The mixture A₂₀B₁₀ in a one-dimensional trap, with contact forces

20 bosons A of mass 1 and ten bosons B of mass 2 move in ℝ, each with p²/2m + ½mx² (ħ = ω = 1). A pair at distance r has V = −0.2δ(r) for AA, V = 0.2δ(r) for AB and V = −0.1δ(r) for BB. E is the ground-state energy.

Bounds, including those on the pairs' levels, are rounded outwards (lower ones down, upper ones up). The gap and percentages come from the printed numbers.

The total mass is 20 + 20 = 40. Post's identity makes H − 1/2 a sum of pair terms ½wp² + ½kr² + V, with k = mm′/40 and w = (m + m′)²/(40mm′). For gδ(r) the lowest level is η√(wk), where 2Γ(¾ − η/2)/Γ(¼ − η/2) = −γ and γ = g/(w³k)^¼.
pair | number | k | w | √(wk) | γ | η | level ≥
AA | 190 | 1/40 | 1/10 | 0.05000 | −2.82843 | −3.9695 | −0.1985
AB | 200 | 1/20 | 9/80 | 0.07500 | 2.177 | 1.1069 | 0.0830
BB | 45 | 1/10 | 1/10 | 0.1000 | −1.000 | −0.3424 | −0.0343
So E ≥ 0.5 − 190 × 0.1985 + 200 × 0.0830 − 45 × 0.0343 = −22.1585.

The internal kinetic energy of A₂₀ and B₁₀ can be reshared, since any normalized mix of pᵢ − P/N, pⱼ − P′/N′ and two species' relative momentum is conjugate to r, with P and P′ their total momenta. A share s from N bosons of total mass M gives like pairs w = 4s/M, and n unlike pairs √w = Σ√(s(N − 1)²/Mn) + √((M + M′)²/40MM′n). A gives 0.92 (was 1/2) to AA and 0.08 (was 1/2) to AB; B gives 0.406 (was 1/2) to AB and 0.594 (was 1/2) to BB (50 ms to optimize).
pair | w, rounded down | √(wk) | γ | η | level ≥
AA | 0.92 × 1/5 ≥ 0.18400 | 0.06782 | −1.7903 | −1.5330 | −0.1040
AB | [√(0.08 × 361/4000) + √(0.406 × 81/4000) + √(1/2000)]² ≥ 0.039205 | 0.04427 | 4.8004 | 1.2888 | 0.0570
BB | 0.594 × 1/5 ≥ 0.11880 | 0.1090 | −0.8788 | −0.2054 | −0.0224
Now E ≥ 0.5 − 190 × 0.1040 + 200 × 0.0570 − 45 × 0.0224 = −8.8680.

From above take exp(−½Σar²), with a = 0.143 for AA, 0.00253 for AB and 0.206 for BB. A pair has ⟨r²⟩ = (1/2)R and ⟨δ⟩ = 1/√(πR), where R is its resistance in a network of conductances a. Modes within A have stiffness 20 × 0.143 + 10 × 0.00253 = 2.8853 and within B have stiffness 20 × 0.00253 + 10 × 0.206 = 2.1106. Energies are rounded up.
pair | R | (1/4)a(1/m + 1/m′) | (1/4)kR | ⟨V⟩ | all such pairs
AA | 2/2.8853 ≈ 0.6932 | 0.0715 | 0.0044 | −0.1355 | −11.3240
AB | (19/20)/2.8853 + (9/10)/2.1106 + 1/0.5060 ≈ 2.732 | 0.0010 | 0.0342 | 0.0683 | 20.7000
BB | 2/2.1106 ≈ 0.9476 | 0.0515 | 0.0237 | −0.0579 | 0.7785
With the centre of mass, E ≤ 10.6545.

So −8.8680 ≤ E ≤ 10.6545. The gap 19.5225 is 46% of the trial state's Σ|⟨V⟩| = 42.0, and resharing closed 41% of Post's. Gaussians of the unrounded widths overshoot the reshared levels by totals of 7.4598 for AA, 9.8175 for AB and 0.8794 for BB, leaving 1.3658 for the trial state's extra kinetic energy and rounding. Attraction wins, as E is below the free 15.

Changing only AB gives:
V for AB | A's share to AB | Post | reshared | upper
−0.2δ(r) | 0.4 | −73.579 | −69.802 | −43.980
0.1δ(r) | 0.056 | −25.039 | −10.108 | 3.041
0.4δ(r) | 0.1 | −19.719 | −7.916 | 22.636